Laser alignment of dichlorogermane at 10 GW/cm²

Treat dichlorogermane (SMILES [Cl][GeH2][Cl]) as a rigid rotor with polarizabilities 10.52, 8.53 and 7.54 Å³ along its principal axes of inertia a, b and c (B3LYP/def2-SVPD), in a linearly polarized, nonresonant laser. With no angular momentum about the polarization, a state is a function of the polarization's direction n = (x, y, z) in that frame. In GHz, with L = −i n×∇ on the unit sphere, rounded rotational constants, a coupling of 0.3163 per Å³·GW/cm² and an isotropic shift dropped,

H = 7.84 L_x² + 2.29 L_y² + 1.81 L_z² − 9.43x² − 3.13y².

Ignoring nuclear spin, bound the ground level E, the distance δ to the lowest level that is odd under n → −n, and the alignment ⟨x²⟩. All claims are about this model, not about experiment.

Bounds, including derived ones, are rounded outwards (lower ones down, upper ones up). Percentages come from the printed numbers.

Write X = x², Y = y² and Z = z², so that X + Y + Z = 1. Since ‖(iL_x − w·yz)ψ‖² ≥ 0, L_x² ≥ w(Z − Y) − w²YZ for any real w, and cyclically for the other axes. The choices w = (−0.1134, 1.27, −1.193) give

7.84 L_x² ≥ −0.889056(Z − Y) − 0.1008189504YZ,
2.29 L_y² ≥ 2.9083(X − Z) − 3.693541ZX,
1.81 L_z² ≥ −2.15933(Y − X) − 2.57608069XY,

so H ≥ U ≈ −4.3624X − 4.4003Y − 3.7974Z − 0.1008YZ − 3.6935ZX − 2.5761XY. A quadratic on a triangle is lowest at a corner, or at a stationary point of an edge or of the inside. The corners give −4.3624, −4.4003 and −3.7974, and the stationary points −5.0249 at (0.576, 0, 0.424) and −5.0255 at (0.493, 0.507, 0). Hence E ≥ −5.026, where the potential alone gives −9.43.

The table shows what each square is worth, with the other w's optimized again. If the w's add to zero, U is the local energy of the exponential of a quadratic form, as in Barta's method. Slack is the distance to the best upper bound below, −4.6851504, relative to the zero-point energy 4.74.

choice | bound | slack
all three free | −5.026 | 7.2%
sum zero: (−0.105, 1.3, −1.195) | −5.030 | 7.3%
without 7.84 L_x² | −5.088 | 8.5%
without 2.29 L_y² | −5.98 | 27%
without 1.81 L_z² | −5.75 | 22%

Here the third free parameter gains almost nothing over Barta's form.

From above, a constant has energy −12.56/3, so E ≤ −4.186, too high by 11% of the zero-point energy. To converge, keep the spherical harmonics of one parity up to degree J (Ritz's upper bound), and among the rest replace the potential by −9.43. That lowers H and leaves only degree J + 2 coupled, while higher degrees lie above 1.81(J + 4)(J + 5) − 9.43.

J (even, odd) | E | odd level | δ | time
0, 1 | [−4.91, −4.18] | [−2.43, −2.18] | [1.75, 2.73] | 10 ms
2, 3 | [−4.6857, −4.6809] | [−2.38485, −2.38416] | [2.2960, 2.3016] | 10 ms
4, 5 | [−4.6851558, −4.6851504] | [−2.38480013, −2.38479972] | [2.30035, 2.30036] | 20 ms

This passes the three squares at J = 0. Without the laser δ would be 4.1, so it is now 0.56 of that. E is concave in the coefficient 9.43 of −x², with slope −⟨x²⟩. It is at least −4.64375 at 9.34 and −4.72672 at 9.52, and at most −4.68515 midway. So (−4.64375 + 4.68515)/0.09 ≤ ⟨x²⟩ ≤ (−4.68515 + 4.72672)/0.09, and the a axis of dichlorogermane has 0.4600 ≤ ⟨x²⟩ ≤ 0.4619. The last Ritz state has means (0.461, 0.276, 0.263) for (X, Y, Z), uncertified.

Gaps and ratios use the printed bounds unless stated. Intermediate decimals and uncertified values are each rounded from full precision.